The band edge of a layered potential

(a) A particle on the line has H = −d²/dx² + V (ħ²/2m = 1). V is periodic, and each period has layers of widths w = (1/2, 1, 1, 1/2) and heights h = (0, 16, 0, 2). Enclose the bottom E₀ of the spectrum.
(b) As in (a), with h = (0, 16, 0, 4).
(c) As in (a), with h = (0, 16, 0, 6).

Bounds are rounded outwards (lower ones down, upper ones up), the free gap is rounded down, and the rank-one test's sum is rounded up. Percentages come from the rounded numbers as printed.

(a) The bottom belongs to a periodic function, and H ≥ V + W′ − W² for any W. The mean of V is μ = (16 + 1)/3 = 17/3, an upper bound. With W′ = μ − V, W passes the interfaces at 0, 17/6, −15/2, −11/6, 0 plus a constant, so centring it gives E₀ ≥ 17/3 − (31/6)² = −757/36 > −21.028, no better than min V.

On one period −d²/dx² ≥ Δ(1 − |1⟩⟨1|), with Δ ≤ 4π²/(Σw)², the free gap, and |1⟩ the normalized constant. By Cauchy–Schwarz, H ≥ E if E < Δ and Σw/(h + Δ − E) ≤ Σw/Δ. Here 4π²/9 > 13/3 = Δ, and E = 3/2 passes the rank-one test: 3/17 + 6/113 + 6/17 + 3/29 ≤ 0.686 ≤ 9/13. So E₀ ≥ 3/2 = 1.5.

For an upper bound let g be periodic with mean zero and g″ = V − μ, so that ∫Vg = −∫g′². At depth t in each layer, the first-order correction is
  g = 35/36 − 9t/4 − 17t²/6: ∫g′² = 6097/864, ∫g² = 601/3840
  g = −31/36 − 61t/12 + 31t²/6: ∫g′² = 3847/432, ∫g² = 3211/1080
  g = −7/9 + 21t/4 − 17t²/6: ∫g′² = 3679/432, ∫g² = 727/540
  g = 59/36 − 5t/12 − 11t²/6: ∫g′² = 889/864, ∫g² = 33661/34560
In all ∫g′² = 3673/144, ∫g² = 18835/3456 and ∫(V − μ)g² = 120757/6480. So 1 + (2/5)g gives E₀ ≤ 17/3 + (−3673/225 + 120757/40500)/(3 + 3767/4320) < 2.221.

So 1.500 ≤ E₀ ≤ 2.221, a gap of 21% of the depth below V's mean (3.50). Numerically (uncertified) E₀ ≈ 2.1705. On the same scale the lower bounds −21.028 and 1.500 miss it by 663% and 19%, and the upper bounds 5.667 and 2.221 by 100% and 1.4%.

(b) The mean of V is μ = (16 + 2)/3 = 6, an upper bound. With W′ = μ − V, W passes the interfaces at 0, 3, −7, −1, 0 plus a constant, so centring it gives E₀ ≥ 6 − 5² = −19, no better than min V.

Here 4π²/9 > 13/3 = Δ, and E = 3/2 passes the rank-one test: 3/17 + 6/113 + 6/17 + 3/41 ≤ 0.656 ≤ 9/13. So E₀ ≥ 3/2 = 1.5.

At depth t in each layer, the first-order correction is
  g = 5/6 − 11t/6 − 3t²: ∫g′² = 427/72, ∫g² = 1081/8640
  g = −5/6 − 29t/6 + 5t²: ∫g′² = 301/36, ∫g² = 143/54
  g = −2/3 + 31t/6 − 3t²: ∫g′² = 277/36, ∫g² = 173/135
  g = 3/2 − 5t/6 − t²: ∫g′² = 67/72, ∫g² = 6469/8640
In all ∫g′² = 275/12, ∫g² = 6917/1440 and ∫(V − μ)g² = 1489/90. So 1 + (2/5)g gives E₀ ≤ 6 + (−44/3 + 2978/1125)/(3 + 6917/9000) = 95326/33917 < 2.82.

So 1.50 ≤ E₀ ≤ 2.82, a gap of 40% of the depth below V's mean (3.32). Numerically (uncertified) E₀ ≈ 2.681. On the same scale the lower bounds −19.00 and 1.50 miss it by 653% and 36%, and the upper bounds 6.00 and 2.82 by 100% and 4.2%.

(c) The mean of V is μ = (16 + 3)/3 = 19/3, an upper bound. With W′ = μ − V, W passes the interfaces at 0, 19/6, −13/2, −1/6, 0 plus a constant, so centring it gives E₀ ≥ 19/3 − (29/6)² = −613/36 > −17.03, no better than min V.

Here 4π²/9 > 13/3 = Δ, and E = 3/2 passes the rank-one test: 3/17 + 6/113 + 6/17 + 3/53 ≤ 0.64 ≤ 9/13. So E₀ ≥ 3/2 = 1.5.

At depth t in each layer, the first-order correction is
  g = 25/36 − 17t/12 − 19t²/6: ∫g′² = 4249/864, ∫g² = 3401/34560
  g = −29/36 − 55t/12 + 29t²/6: ∫g′² = 3391/432, ∫g² = 2531/1080
  g = −5/9 + 61t/12 − 19t²/6: ∫g′² = 3031/432, ∫g² = 221/180
  g = 49/36 − 5t/4 − t²/6: ∫g′² = 769/864, ∫g² = 19141/34560
In all ∫g′² = 2977/144, ∫g² = 72983/17280 and ∫(V − μ)g² = 18235/1296. So 1 + (1/2)g gives E₀ ≤ 19/3 + (−2977/192 + 18235/5184)/(3 + 72983/69120) < 3.38.

So 1.50 ≤ E₀ ≤ 3.38, a gap of 58% of the depth below V's mean (3.25). Numerically (uncertified) E₀ ≈ 3.086. On the same scale the lower bounds −17.03 and 1.50 miss it by 619% and 49%, and the upper bounds 6.34 and 3.38 by 100% and 9.0%.